Choosing operators to bound an observable: 6 electrons in 5 orbitals of Co(CN)₂H₃²⁻ with its Co–H8 bond stretched to 2.15 Å

Co(CN)₂H₃²⁻, square pyramidal at the metal, with its Co–H8 bond stretched from 1.55 to 2.15 Å. Bond lengths in Å: Co–H6, Co–H7 1.55. We keep 6 electrons in 5 localized RHF/def2-SVP orbitals, and freeze the other 52. Filled in the mean field: 1 = σ(Co–H7), 2 = σ(Co–H6), 3 = σ(Co–H8). Empty: 4 = σ*(Co–H7), 5 = σ*(Co–H6).

Let a_p and b_p remove an up and a down electron from orbital p, and E_pq = a_p†a_q + b_p†b_q. Then H = Σ h_pq E_pq + ½ Σ (pq|rs) (E_pq E_rs − δ_qr E_ps) is defined by these rounded integrals, with h_pq = h_qp and (pq|rs) = (qp|rs) = (rs|pq). Any others are set to zero. That can drop small repulsion integrals, apart from their mean field, which we add to h. With that and the rounding, this H is only a model of the active space. Energies are in millihartree.
h11 = −1582, h22 = −1652, h33 = −1278, h44 = −1380, h55 = −762, h12 = 2, h13 = −60, h14 = −101, h15 = 51, h23 = 7, h24 = 68, h25 = 9, h34 = −96, h35 = 23, h45 = 100
(11|11) = 546, (11|22) = 285, (11|33) = 183, (11|44) = 417, (11|55) = 278, (22|22) = 543, (22|33) = 226, (22|44) = 368, (22|55) = 323, (33|33) = 474, (33|44) = 289, (33|55) = 256, (44|44) = 559, (44|55) = 334, (55|55) = 290
(12|12) = 10, (13|13) = 5, (14|14) = 102, (15|15) = 14, (23|23) = 4, (24|24) = 62, (25|25) = 47, (34|34) = 51, (35|35) = 22, (45|45) = 39
(11|12) = −4, (11|13) = 4, (11|14) = −54, (11|15) = −44, (11|23) = −15, (11|24) = −49, (11|25) = 18, (11|34) = 55, (11|35) = 5, (22|12) = −5, (22|13) = 15, (22|14) = 49, (22|15) = −9, (22|23) = −6, (22|24) = 33, (22|25) = −64, (22|34) = 40, (22|35) = 5, (22|45) = −65, (33|12) = −12, (33|13) = 5, (33|14) = 43, (33|15) = 2, (33|23) = 4, (33|24) = −17, (33|25) = 11, (33|34) = −63, (33|35) = −47, (33|45) = 28, (44|12) = −40, (44|13) = 31, (44|14) = 94, (44|15) = −34, (44|23) = −25, (44|24) = −100, (44|25) = 34, (44|34) = 74, (44|35) = −9, (44|45) = −57, (55|12) = −11, (55|13) = 11, (55|14) = 33, (55|15) = −8, (55|23) = −6, (55|24) = −14, (55|25) = −10, (55|34) = 21, (55|35) = −2, (55|45) = −27
(12|13) = −6, (12|14) = −23, (12|15) = 2, (12|23) = 3, (12|24) = 18, (12|25) = −9, (12|34) = −10, (12|45) = 10, (13|14) = 20, (13|23) = −2, (13|24) = −11, (13|25) = 5, (13|34) = 10, (13|35) = 2, (13|45) = −9, (14|15) = 13, (14|23) = −8, (14|24) = −39, (14|25) = 17, (14|34) = 23, (14|35) = −3, (14|45) = −40, (15|23) = 2, (15|24) = 8, (15|25) = −2, (15|34) = −7, (23|24) = 11, (23|25) = −4, (23|34) = −8, (23|45) = 6, (24|25) = −43, (24|34) = −26, (24|35) = 3, (24|45) = 12, (25|34) = 10, (25|45) = 7, (34|35) = 23, (34|45) = −28, (35|45) = −7

E₀ is the lowest energy of this finite-basis H for 6 electrons with total spin 0. ⟨H⟩ is linear in the moments γ_pq = ⟨E_pq⟩ and Γ(pq|rs) = ⟨E_pq E_rs⟩ − δ_qr γ_ps, the spin-free one- and two-electron reduced density matrices (RDMs). As H is real, we can take the state to be real, with γ_pq = γ_qp and Γ(pq|rs) = Γ(rs|pq) = Γ(qp|sr). Minimizing ⟨H⟩ over all values of the moments that meet a chosen set of necessary conditions is a semidefinite program, and gives a lower bound (the variational 2-RDM method, or bootstrap).

Our operators are the excitations E_pq, the triplet excitations M_pq = √6 b_p†a_q, the singlet pairs S_pq = b_q a_p + b_p a_q, the triplet pairs T_pq = √6 a_q a_p, the hole pairs S† and T†, and c_p = √2 a_p and c†. The square roots only clear fractions. Averaging a state over all directions of its spin leaves γ and Γ unchanged, so we always do so, for trial states too. Then γ and Γ determine the averages of our operators' products. Normal ordering gives
⟨E_pq†E_rs⟩ = δ_pr γ_qs + Γ(qp|rs)
⟨M_pq†M_rs⟩ = 3δ_pr γ_qs − Γ(qp|rs) − 2Γ(qs|rp)
⟨S_pq†S_rs⟩ = Γ(pr|qs) + Γ(ps|qr)
For holes, add 2δ_pq w_rs + 2δ_rs w_pq − δ_ps w_rq − δ_rq w_ps to each Γ(pq|rs), where w = δ − γ.

The N-representability conditions that we impose are:
- Sum rules, two for the number of electrons and one for the total spin: Σ γ_pp = 6, Σ_r Γ(pq|rr) = 5γ_pq and Σ_r Γ(pr|rq) = −γ_pq.
- Box bounds: 0 ≤ γ_pp ≤ 2, 0 ≤ Γ(pp|qq) ≤ 4, and any other γ is within ±1 and Γ within ±2.
- ⟨A†A⟩ ≥ 0 for each single operator A above.
- The square O†O has ⟨O†O⟩ ≥ 0 for every real combination O of the operators in a chosen basis, so that their moment matrix ⟨A†B⟩ is positive semidefinite. It has a block for each type of operator, and the constant 1 counts as type E. Complete blocks give the P (S, T), Q (S†, T†) and G (E, M) conditions.

This H is small enough to diagonalize, so we do that first. To make a trial state, we take the main kets of the exact lowest state, and optimize and round their amplitudes. This trial state, which we don't normalize, gives an upper bound. In its kets, pq creates the singlet pair a_p†b_q† + a_q†b_p†, and pp creates a_p†b_p†.
ψ = 200|11 22 33⟩ − 23|22 33 44⟩ − 15|11 33 44⟩ − 14|12 33 44⟩ − 11|11 22 44⟩ + 9|11 33 45⟩ − 8|11 23 44⟩ − 7|11 24 33⟩ + 7|13 22 44⟩ − 6|11 33 55⟩ + 6|14 22 33⟩ − 4|11 22 45⟩ + 3|11 22 34⟩ − 3|11 22 55⟩ + 3|12 33 45⟩ + 2|11 23 45⟩ − 2|22 33 45⟩ − |13 22 45⟩
Its energy is U ≈ −4759.282, and its correlation energy, counted from its first ket, is 36. The orbitals hold 1.96, 1.96, 1.99, 0.08 and 0.01 electrons. By the gap we mean U minus the lower bound, and by a gain or loss a rise or fall of the lower bound. We also solve with complete blocks beforehand, and use that bound and E₀ to judge our progress and decide when to stop.

We want to bound X = 0.5Γ(44|44) in the lowest state with this number and spin. It is the probability that orbital 4 holds two electrons, and is 0.036 in ψ. That lowest state has ⟨H⟩ ≤ U, so we add that to the conditions, and find the least and the greatest X that they allow. We start from 21 operators, add 21 by a greedy search for the energy's bound, and drop 14 that add little to it. That gives this basis:
Block M: all but M51, M53 and M55
Block S†: S11†, S14†, S33†, S44†, S45†, S55†

We first find the interval that complete blocks allow, so that we can stop if ours gets nearly as narrow. At each step we look for single operators or groups of up to three that would rule out the solution at either end, and shortlist them by cheap estimates that use ψ. We try each candidate by solving for both ends again, and keep the one that narrows the interval most per operator. Those that we show or work through are picked afterwards: the winner, the best for each end and for the energy, and a sample that favours the better ones. We give each with the lowest eigenvalue that its block would have at each end's solution, and with what it would gain for the energy's own lower bound. The ends are rounded outwards, and their rises and falls follow from the rounded ends. Choices are made before rounding, and ties or very near ties are broken arbitrarily. Gains, losses and computed bounds follow from the rounded gaps, so a very small gain or loss shows as zero. Moments, matrix entries, weights and other diagnostics are each rounded from unrounded values, so they can disagree in the last digits, or show as zero when small. Numbers are computed in floating point unless they are called proved. Proved bounds are also rounded outwards, and the proof rounds U up. By the minimizer we mean the optimal moments, taken near their analytic centre if they aren't unique.

Step 1. Now 0.000 ≤ X ≤ 0.326, and the gap is 29.79. We try 19 candidates, and show 6.
The solution with the greatest X has Γ(33|33) = 1.37 (1.98 in ψ), Γ(33|34) = 0.21 (0.02 in ψ; coefficient −126 in ⟨H⟩, counting every term with this moment), γ44 = 0.77 (0.08 in ψ), γ33 = 1.67, γ34 = −0.06, Γ(33|44) = 0.98 and Γ(34|43) = −0.47. For O = S33† − S34†,
⟨O†O⟩ = [4 − 4γ33 + 2Γ(33|33)] + [2 − γ33 − γ44 + Γ(33|44) + Γ(34|43)] − 2[2Γ(33|34) − 2γ34] = 0.06 + 0.07 − 1.08 = −0.95, against 0.011 in ψ.
add | eigenvalue at the least X | at the greatest | rise of the least X | fall of the greatest | gain for the energy
E22, E33, E45 | −0.072 | −0.40 | 0.000 | 0.073 | 4.24
S11, S24, S44 | −0.16 | 0.39 | 0.000 | 0.000 | 0.00
S12† | −0.11 | −0.28 | 0.000 | 0.063 | 0.92
S22† | −0.42 | −0.78 | 0.000 | 0.163 | 12.56
S24† | −0.10 | −0.41 | 0.000 | 0.092 | 3.17
S34† | −0.16 | −0.52 | 0.000 | 0.166 | 7.03
We keep S34†, which puts a singlet pair into σ(Co–H8) and σ*(Co–H7).

Step 2. Now 0.000 ≤ X ≤ 0.160, and the gap is 22.76. We try 18 candidates, and show 9.
The solution with the greatest X has Γ(22|22) = 1.70 (1.95 in ψ), Γ(24|24) = −0.37 (−0.14 in ψ; coefficient 62 in ⟨H⟩), γ11 = 1.83, γ22 = 1.850, γ44 = 0.37, Γ(11|11) = 1.75, Γ(12|12) = −0.03, Γ(14|14) = −0.32 and Γ(44|44) = 0.32. For O = S22† + 0.6 S11† + 0.3 S44†,
⟨O†O⟩ = [4 − 4γ22 + 2Γ(22|22)] + 0.36[4 − 4γ11 + 2Γ(11|11)] + 0.09[4 − 4γ44 + 2Γ(44|44)] + 2.4Γ(12|12) + 1.2Γ(24|24) + 0.72Γ(14|14) = 0.00 + 0.06 + 0.28 − 0.07 − 0.44 − 0.23 = −0.40, against 0.11 in ψ.
add | at the least | at the greatest | rise | fall | energy
M51 | −0.13 | −0.069 | 0.000 | 0.010 | 3.77
S11, S22, S44 | −0.13 | 0.33 | 0.000 | 0.000 | 0.00
S12† | −0.070 | −0.10 | 0.000 | 0.017 | 0.79
S13† | −0.12 | −0.080 | 0.000 | 0.004 | 0.15
S15† | −0.053 | −0.033 | 0.000 | 0.004 | 1.09
S22† | −0.29 | −0.36 | 0.000 | 0.048 | 7.85
S24† | −0.078 | −0.16 | 0.000 | 0.020 | 2.23
S25† | −0.078 | −0.056 | 0.000 | 0.010 | 1.85
S35† | −0.10 | −0.11 | 0.000 | 0.014 | 2.46
We keep S22†, which puts a singlet pair into σ(Co–H6).

Step 3. Now 0.0000 ≤ X ≤ 0.1113, and the gap is 14.91. We try 17 candidates, and show 9.
The solution with the least X has Γ(44|44) = 0 (0.07 in ψ), Γ(11|11) = 1.90, Γ(12|12) = 0.01, Γ(14|14) = −0.24, Γ(22|22) = 1.91 and Γ(24|24) = −0.13. For O = S44 + 0.1 S11 + 0.1 S22,
⟨O†O⟩ = 2Γ(44|44) + 0.02Γ(11|11) + 0.02Γ(22|22) + 0.4Γ(14|14) + 0.4Γ(24|24) + 0.04Γ(12|12) = 0.000 + 0.038 + 0.038 − 0.096 − 0.052 + 0.000 = −0.072, against 0.076 in ψ.
add | at the least | at the greatest | rise | fall | energy
M51 | −0.11 | −0.050 | 0.0000 | 0.0042 | 1.65
M53 | −0.10 | −0.033 | 0.0000 | 0.0026 | 2.01
S11, S12, S44 | −0.089 | 0.17 | 0.0009 | 0.0000 | 0.00
S11, S22, S44 | −0.074 | 0.27 | 0.0009 | 0.0000 | 0.00
S11, S44 | −0.058 | 0.31 | 0.0002 | 0.0000 | 0.00
S12† | −0.068 | −0.076 | 0.0000 | 0.0082 | 1.96
S13† | −0.075 | −0.056 | 0.0000 | 0.0029 | 1.09
S15† | −0.035 | −0.026 | 0.0000 | 0.0030 | 0.63
S23† | −0.038 | −0.079 | 0.0000 | 0.0024 | 0.88
We keep S12†, which puts a singlet pair into σ(Co–H7) and σ(Co–H6).

Step 4. Now 0.0000 ≤ X ≤ 0.1031, and the gap is 12.95. We try 16 candidates, and show 7.
The solution with the greatest X has Γ(22|33) = 3.75 (3.90 in ψ) and γ44 = 0.22 (0.08 in ψ). For A = S14†, B = S23† and C = S44†,
⟨A†A⟩ = 2 − γ11 − γ44 + Γ(11|44) + Γ(14|41) = 0.010
⟨A†B⟩ = Γ(12|43) + Γ(13|42) = 0.002, ⟨B†B⟩ = 2 − γ22 − γ33 + Γ(22|33) + Γ(23|32) = 0.037
⟨A†C⟩ = −2γ14 + 2Γ(14|44) = −0.17, ⟨B†C⟩ = 2Γ(24|34) = 0.36, ⟨C†C⟩ = 4 − 4γ44 + 2Γ(44|44) = 3.53
So O = A − B + 0.15C has ⟨O†O⟩ = −0.037, against 0.026 in ψ.
add | at the least | at the greatest | rise | fall | energy
E25, E41 | −0.082 | −0.032 | 0.0000 | 0.0013 | 0.87
M51 | −0.063 | −0.031 | 0.0000 | 0.0023 | 0.93
M53 | −0.11 | −0.023 | 0.0000 | 0.0011 | 1.27
S11, S12, S44 | −0.083 | 0.17 | 0.0015 | 0.0000 | 0.00
S23† | −0.052 | −0.041 | 0.0000 | 0.0035 | 0.95
S25† | −0.044 | −0.016 | 0.0000 | 0.0022 | 0.44
T14†, T24† | −0.077 | −0.0048 | 0.0000 | 0.0001 | 0.10
We keep S23†, which puts a singlet pair into σ(Co–H6) and σ(Co–H8).

Step 5. Now 0.0000 ≤ X ≤ 0.0996, and the gap is 12.00. We try 15 candidates, and show 9.
The solution with the greatest X has γ44 = 0.22 (0.08 in ψ) and Γ(34|43) = −0.17 (−0.07 in ψ; coefficient 51 in ⟨H⟩). For A = S34†, B = S25† and C = S22†,
⟨A†A⟩ = 2 − γ33 − γ44 + Γ(33|44) + Γ(34|43) = 0.0071
⟨A†B⟩ = Γ(23|54) + Γ(24|53) = −0.0153, ⟨B†B⟩ = 2 − γ22 − γ55 + Γ(22|55) + Γ(25|52) = 0.066
⟨A†C⟩ = 2Γ(23|24) = 0.016, ⟨B†C⟩ = −2γ25 + 2Γ(22|25) = 0.037, ⟨C†C⟩ = 4 − 4γ22 + 2Γ(22|22) = 0.087
So O = A + 0.4B − 0.3C has ⟨O†O⟩ = −0.0052, against 0.0060 in ψ.
add | at the least | at the greatest | rise | fall | energy
M53 | −0.088 | −0.030 | 0.0000 | 0.0015 | 1.26
S11, S12, S44 | −0.074 | 0.15 | 0.0018 | 0.0000 | 0.00
S11, S44 | −0.052 | 0.27 | 0.0008 | 0.0000 | 0.00
S13†, S15† | −0.054 | −0.033 | 0.0000 | 0.0040 | 1.06
S13†, S15†, S25† | −0.070 | −0.037 | 0.0000 | 0.0051 | 1.63
S15† | −0.035 | −0.020 | 0.0000 | 0.0023 | 0.41
S25† | −0.049 | −0.021 | 0.0000 | 0.0029 | 0.63
S35† | −0.039 | −0.014 | 0.0000 | 0.0023 | 0.50
T14†, T23† | 0.016 | −0.036 | 0.0000 | 0.0004 | 0.04
We keep S25†, which puts a singlet pair into σ(Co–H6) and σ*(Co–H6).

Step 6. Now 0.0000 ≤ X ≤ 0.0967, and the gap is 11.37. We try 13 candidates, and show 6.
The solution with the greatest X has Γ(14|25) = −0.26 (−0.03 in ψ; coefficient 34 in ⟨H⟩), Γ(14|52) = −0.014 (0.011 in ψ; coefficient 34 in ⟨H⟩), γ11 = 1.90, γ44 = 0.21, γ55 = 0.025, Γ(14|14) = −0.33, Γ(14|41) = −0.10 and Γ(25|52) = −0.013. For O = E25 + 0.6 E14 + 0.2 E41,
⟨O†O⟩ = [γ55 + Γ(25|52)] + 0.36[γ44 + Γ(14|41)] + 0.04[γ11 + Γ(14|41)] + 1.2Γ(14|52) + 0.4Γ(14|25) + 0.24Γ(14|14) = 0.012 + 0.040 + 0.072 − 0.017 − 0.104 − 0.079 = −0.076, against 0.047 in ψ.
add | at the least | at the greatest | rise | fall | energy
E14, E25, E41 | −0.11 | −0.059 | 0.0000 | 0.0026 | 1.53
M51 | −0.067 | −0.012 | 0.0001 | 0.0011 | 0.61
M53 | −0.10 | −0.027 | 0.0007 | 0.0016 | 1.28
S11, S12, S44 | −0.059 | 0.15 | 0.0022 | 0.0000 | 0.00
S24† | −0.021 | −0.018 | 0.0000 | 0.0026 | 0.77
S35† | −0.025 | −0.010 | 0.0000 | 0.0018 | 0.44
We keep S24†, which puts a singlet pair into σ(Co–H6) and σ*(Co–H7).

Step 7. Now 0.0000 ≤ X ≤ 0.0941, and the gap is 10.60. We try 12 candidates, and show 8.
The solution with the least X has Γ(15|34) = 0.40 (0.01 in ψ; coefficient −14 in ⟨H⟩) and γ44 = 0.056 (0.082 in ψ). For A = M14, B = M41 and C = M53,
⟨A†A⟩ = 3γ44 − 2Γ(11|44) − Γ(14|41) = 0.077
⟨A†B⟩ = −3Γ(14|14) = 0.56, ⟨B†B⟩ = 3γ11 − 2Γ(11|44) − Γ(14|41) = 5.80
⟨A†C⟩ = −Γ(14|35) − 2Γ(15|34) = −0.55, ⟨B†C⟩ = −2Γ(13|54) − Γ(14|53) = −0.07, ⟨C†C⟩ = 3γ33 − 2Γ(33|55) − Γ(35|53) = 5.84
So O = A − 0.1B + 0.1C has ⟨O†O⟩ = −0.027, against 0.092 in ψ.
add | at the least | at the greatest | rise | fall | energy
E14, E25, E41 | −0.10 | −0.065 | 0.0004 | 0.0042 | 2.04
E25, E35, E41 | −0.12 | −0.041 | 0.0006 | 0.0036 | 1.89
M53 | −0.091 | −0.023 | 0.0026 | 0.0015 | 1.25
S11, S12, S44 | −0.052 | 0.14 | 0.0029 | 0.0000 | 0.00
S11, S22, S44 | −0.045 | 0.21 | 0.0026 | 0.0000 | 0.00
S11, S44 | −0.036 | 0.25 | 0.0018 | 0.0000 | 0.00
S35† | −0.018 | −0.0073 | 0.0000 | 0.0015 | 0.46
T14†, T23† | −0.0011 | −0.030 | 0.0000 | 0.0002 | 0.04
We keep M53, which moves an electron from σ(Co–H8) to σ*(Co–H6) and flips its spin.

Step 8. Now 0.0026 ≤ X ≤ 0.0926, and the gap is 9.35. We try 11 candidates, and show 8.
The solution with the greatest X has γ44 = 0.20 (0.08 in ψ) and Γ(34|43) = −0.16 (−0.07 in ψ; coefficient 51 in ⟨H⟩). For A = S34†, B = S35†, C = S25† and D = S33†,
⟨A†A⟩ = 2 − γ33 − γ44 + Γ(33|44) + Γ(34|43) = 0.0064
⟨A†B⟩ = −γ45 + Γ(33|45) + Γ(34|53) = −0.0050, ⟨B†B⟩ = 2 − γ33 − γ55 + Γ(33|55) + Γ(35|53) = 0.028
⟨A†C⟩ = Γ(23|54) + Γ(24|53) = −0.0101, ⟨B†C⟩ = −γ23 + Γ(23|55) + Γ(25|53) = −0.036, ⟨C†C⟩ = 2 − γ22 − γ55 + Γ(22|55) + Γ(25|52) = 0.062
⟨A†D⟩ = −2γ34 + 2Γ(33|34) = 0.011, ⟨B†D⟩ = −2γ35 + 2Γ(33|35) = 0.012, ⟨C†D⟩ = 2Γ(23|53) = −0.011, ⟨D†D⟩ = 4 − 4γ33 + 2Γ(33|33) = 0.049
So O = A + 0.8B + 0.5C − 0.3D has ⟨O†O⟩ = −0.012, against 0.0012 in ψ.
add | at the least | at the greatest | rise | fall | energy
E25, E41, E52 | −0.075 | −0.036 | 0.0029 | 0.0040 | 1.65
M51 | −0.059 | −0.018 | 0.0049 | 0.0023 | 0.86
S11, S12, S44 | −0.028 | 0.14 | 0.0021 | 0.0000 | 0.00
S11, S22, S44 | −0.023 | 0.21 | 0.0017 | 0.0000 | 0.00
S13† | −0.010 | −0.011 | 0.0003 | 0.0020 | 0.44
S15† | −0.011 | −0.0046 | 0.0003 | 0.0010 | 0.17
S35† | −0.016 | −0.0076 | 0.0009 | 0.0021 | 0.47
T12†, T45† | −0.059 | −0.025 | 0.0013 | 0.0013 | 0.70
We keep M51, which moves an electron from σ(Co–H7) to σ*(Co–H6) and flips its spin.

Step 9. Now 0.0075 ≤ X ≤ 0.0903, and the gap is 8.49. We try 10 candidates, and show 8.
The solution with the greatest X has Γ(14|25) = −0.238 (−0.03 in ψ; coefficient 34 in ⟨H⟩), γ11 = 1.90, γ55 = 0.021, Γ(14|35) = −0.09, Γ(14|41) = −0.09, Γ(25|52) = −0.008, Γ(25|53) = −0.005 and Γ(35|53) = −0.01. For O = E25 + 0.5 E35 + 0.2 E41,
⟨O†O⟩ = [γ55 + Γ(25|52)] + 0.25[γ55 + Γ(35|53)] + 0.04[γ11 + Γ(14|41)] + Γ(25|53) + 0.4Γ(14|25) + 0.2Γ(14|35) = 0.013 + 0.003 + 0.072 − 0.005 − 0.095 − 0.018 = −0.030, against 0.073 in ψ.
add | at the least | at the greatest | rise | fall | energy
E14, E25, E41 | −0.016 | −0.046 | 0.0004 | 0.0031 | 0.90
E25, E35, E41 | −0.016 | −0.026 | 0.0003 | 0.0023 | 0.79
E25, E41, E52 | −0.018 | −0.025 | 0.0006 | 0.0028 | 1.03
S13† | −0.011 | −0.0090 | 0.0004 | 0.0016 | 0.45
S15† | −0.0056 | −0.0044 | 0.0002 | 0.0013 | 0.25
S35† | −0.012 | −0.0068 | 0.0008 | 0.0020 | 0.32
T12†, T23†, T45† | −0.017 | −0.025 | 0.0003 | 0.0012 | 0.50
T14†, T35† | −0.015 | −0.0061 | 0.0005 | 0.0003 | 0.13
We keep S35†, which puts a singlet pair into σ(Co–H8) and σ*(Co–H6).

Step 10. Now 0.0083 ≤ X ≤ 0.0883, and the gap is 8.17. We try 10 candidates, and show 9.
The solution with the least X has γ44 = 0.031 (0.08 in ψ), Γ(25|34) = −0.146 (−0.02 in ψ; coefficient 20 in ⟨H⟩), γ22 = 1.97, γ55 = 0.023, Γ(25|25) = −0.14, Γ(25|43) = −0.002, Γ(25|52) = −0.008 and Γ(34|43) = −0.025. For O = E34 + 0.6 E25 + 0.1 E52,
⟨O†O⟩ = [γ44 + Γ(34|43)] + 0.36[γ55 + Γ(25|52)] + 0.01[γ22 + Γ(25|52)] + 1.2Γ(25|43) + 0.2Γ(25|34) + 0.12Γ(25|25) = 0.0060 + 0.0054 + 0.0196 − 0.0024 − 0.0292 − 0.0168 = −0.0174, against 0.031 in ψ.
add | at the least | at the greatest | rise | fall | energy
E14, E25, E41 | −0.011 | −0.044 | 0.0002 | 0.0026 | 0.83
E25, E34, E52 | −0.013 | −0.0026 | 0.0003 | 0.0000 | 0.11
E25, E35, E41 | −0.0067 | −0.025 | 0.0001 | 0.0022 | 0.70
E25, E41 | −0.0036 | −0.018 | 0.0000 | 0.0014 | 0.52
E25, E41, E52 | −0.013 | −0.024 | 0.0004 | 0.0027 | 0.98
S13† | −0.0083 | −0.0084 | 0.0004 | 0.0021 | 0.61
S15† | −0.0067 | −0.0053 | 0.0005 | 0.0013 | 0.39
T14†, T24† | −0.0016 | −0.014 | 0.0000 | 0.0005 | 0.15
T14†, T35† | −0.0091 | −0.0077 | 0.0003 | 0.0003 | 0.18
We keep S13†, which puts a singlet pair into σ(Co–H7) and σ(Co–H8).

Step 11. Now 0.0087 ≤ X ≤ 0.0862, and the gap is 7.56. We try 7 candidates.
The solution with the greatest X has γ44 = 0.19 (0.08 in ψ) and Γ(34|43) = −0.15 (−0.07 in ψ; coefficient 51 in ⟨H⟩). For A = S34†, B = S35† and C = S15†,
⟨A†A⟩ = 2 − γ33 − γ44 + Γ(33|44) + Γ(34|43) = 0.0054
⟨A†B⟩ = −γ45 + Γ(33|45) + Γ(34|53) = −0.0006, ⟨B†B⟩ = 2 − γ33 − γ55 + Γ(33|55) + Γ(35|53) = 0.0252
⟨A†C⟩ = Γ(13|54) + Γ(14|53) = 0.0134, ⟨B†C⟩ = −γ13 + Γ(13|55) + Γ(15|53) = 0.0397, ⟨C†C⟩ = 2 − γ11 − γ55 + Γ(11|55) + Γ(15|51) = 0.085
So O = A + 0.8B − 0.5C has ⟨O†O⟩ = −0.0033, against 0.0024 in ψ.
add | at the least | at the greatest | rise | fall | energy
E14, E25, E41 | −0.012 | −0.035 | 0.0003 | 0.0020 | 0.58
E25, E35, E41 | −0.0079 | −0.022 | 0.0002 | 0.0018 | 0.60
E25, E41 | −0.0053 | −0.014 | 0.0001 | 0.0010 | 0.34
E25, E41, E52 | −0.014 | −0.020 | 0.0006 | 0.0020 | 0.70
S15† | −0.0065 | −0.0052 | 0.0007 | 0.0016 | 0.41
T14†, T24† | −0.00020 | −0.011 | 0.0000 | 0.0005 | 0.15
T15†, T34†, T35† | −0.013 | −0.012 | 0.0005 | 0.0006 | 0.23
We keep S15†, which puts a singlet pair into σ(Co–H7) and σ*(Co–H6).

Step 12. Now 0.0094 ≤ X ≤ 0.0846, and the gap is 7.15. We try 18 candidates, and show 7.
The solution with the least X has Γ(14|25) = −0.20 (−0.03 in ψ; coefficient 34 in ⟨H⟩) and Γ(25|34) = −0.14 (−0.02 in ψ; coefficient 20 in ⟨H⟩). For A = E25, B = E41 and C = E43,
⟨A†A⟩ = γ55 + Γ(25|52) = 0.014
⟨A†B⟩ = Γ(14|25) = −0.202, ⟨B†B⟩ = γ11 + Γ(14|41) = 1.97
⟨A†C⟩ = Γ(25|34) = −0.140, ⟨B†C⟩ = γ13 + Γ(14|43) = 0.00, ⟨C†C⟩ = γ33 + Γ(34|43) = 1.96
So O = A + 0.1B + 0.1C has ⟨O†O⟩ = −0.015, against 0.035 in ψ.
add | at the least | at the greatest | rise | fall | energy
E14, E25, E41 | −0.014 | −0.032 | 0.0004 | 0.0017 | 0.53
E25, E35, E41 | −0.010 | −0.022 | 0.0002 | 0.0017 | 0.56
E25, E41, E43 | −0.016 | −0.029 | 0.0006 | 0.0035 | 0.99
T15, T25, T35 | 0.018 | −0.0084 | 0.0000 | 0.0003 | 0.05
T14†, T35† | −0.0051 | −0.0031 | 0.0001 | 0.0001 | 0.02
T15†, T35† | −0.0034 | 0.021 | 0.0001 | 0.0000 | 0.00
T24†, T34† | 0.0031 | −0.011 | 0.0000 | 0.0004 | 0.13
We keep E25, E41 and E43.

Step 13. Now 0.0100 ≤ X ≤ 0.0811, and the gap is 6.16. We try 23 candidates, and show 6.
The solution with the greatest X has Γ(14|25) = −0.13 (−0.03 in ψ; coefficient 34 in ⟨H⟩) and Γ(25|34) = −0.09 (−0.02 in ψ; coefficient 20 in ⟨H⟩). For A = E25, B = E41, C = E43 and D = E33,
⟨A†A⟩ = γ55 + Γ(25|52) = 0.01368
⟨A†B⟩ = Γ(14|25) = −0.1276, ⟨B†B⟩ = γ11 + Γ(14|41) = 1.83
⟨A†C⟩ = Γ(25|34) = −0.0934, ⟨B†C⟩ = γ13 + Γ(14|43) = 0.003, ⟨C†C⟩ = γ33 + Γ(34|43) = 1.83
⟨A†D⟩ = Γ(25|33) = 0.049, ⟨B†D⟩ = Γ(14|33) = 0.10, ⟨C†D⟩ = Γ(33|34) = 0.03, ⟨D†D⟩ = γ33 + Γ(33|33) = 3.92
So O = A + 0.07B + 0.05C − 0.01D has ⟨O†O⟩ = −0.00072, against 0.015 in ψ.
add | at the least | at the greatest | rise | fall | energy
E13 | −0.0015 | −0.00033 | 0.0001 | 0.0000 | 0.01
E14, E35, E42 | −0.025 | −0.054 | 0.0021 | 0.0062 | 1.47
E14, E42, E52 | −0.032 | −0.036 | 0.0027 | 0.0057 | 1.41
E22 | −0.00044 | −0.0012 | 0.0001 | 0.0003 | 0.05
E33 | −0.00034 | −0.00085 | 0.0001 | 0.0002 | 0.04
E42 | −0.0039 | −0.0062 | 0.0004 | 0.0021 | 0.47
We keep E14, E35 and E42.

We have added 17 operators. We stop here to keep the program small. A greedy search for the energy's bound, in which we allow larger groups, would have added E14, E25, E35, E41, E42, E43, E52, M51, M53, S12†, S13†, S22†, S23†, S24†, S25†, S34† and S35† instead.
basis | least X | greatest X | energy's gap
chosen for X | 0.012 | 0.075 | 4.69
chosen for the energy | 0.012 | 0.075 | 4.46
complete | 0.022 | 0.054 | 1.274

For a proof, we bound H + fX from below with our basis, where 1/|f| is about the multiplier of the energy condition at each end. The certificates, rounded to rational numbers and verified in exact arithmetic, prove that in every state with this number and spin:
⟨H⟩ + 430X ≥ −4754.05, so ⟨H⟩ ≤ −4759.28 gives X ≥ 0.012.
⟨H⟩ − 220X ≥ −4775.75, so ⟨H⟩ ≤ −4759.28 gives X ≤ 0.075.
So we have proved 0.012 ≤ X ≤ 0.075 in the lowest state of this H with this number and spin. The exact state from our earlier diagonalization has X ≈ 0.037.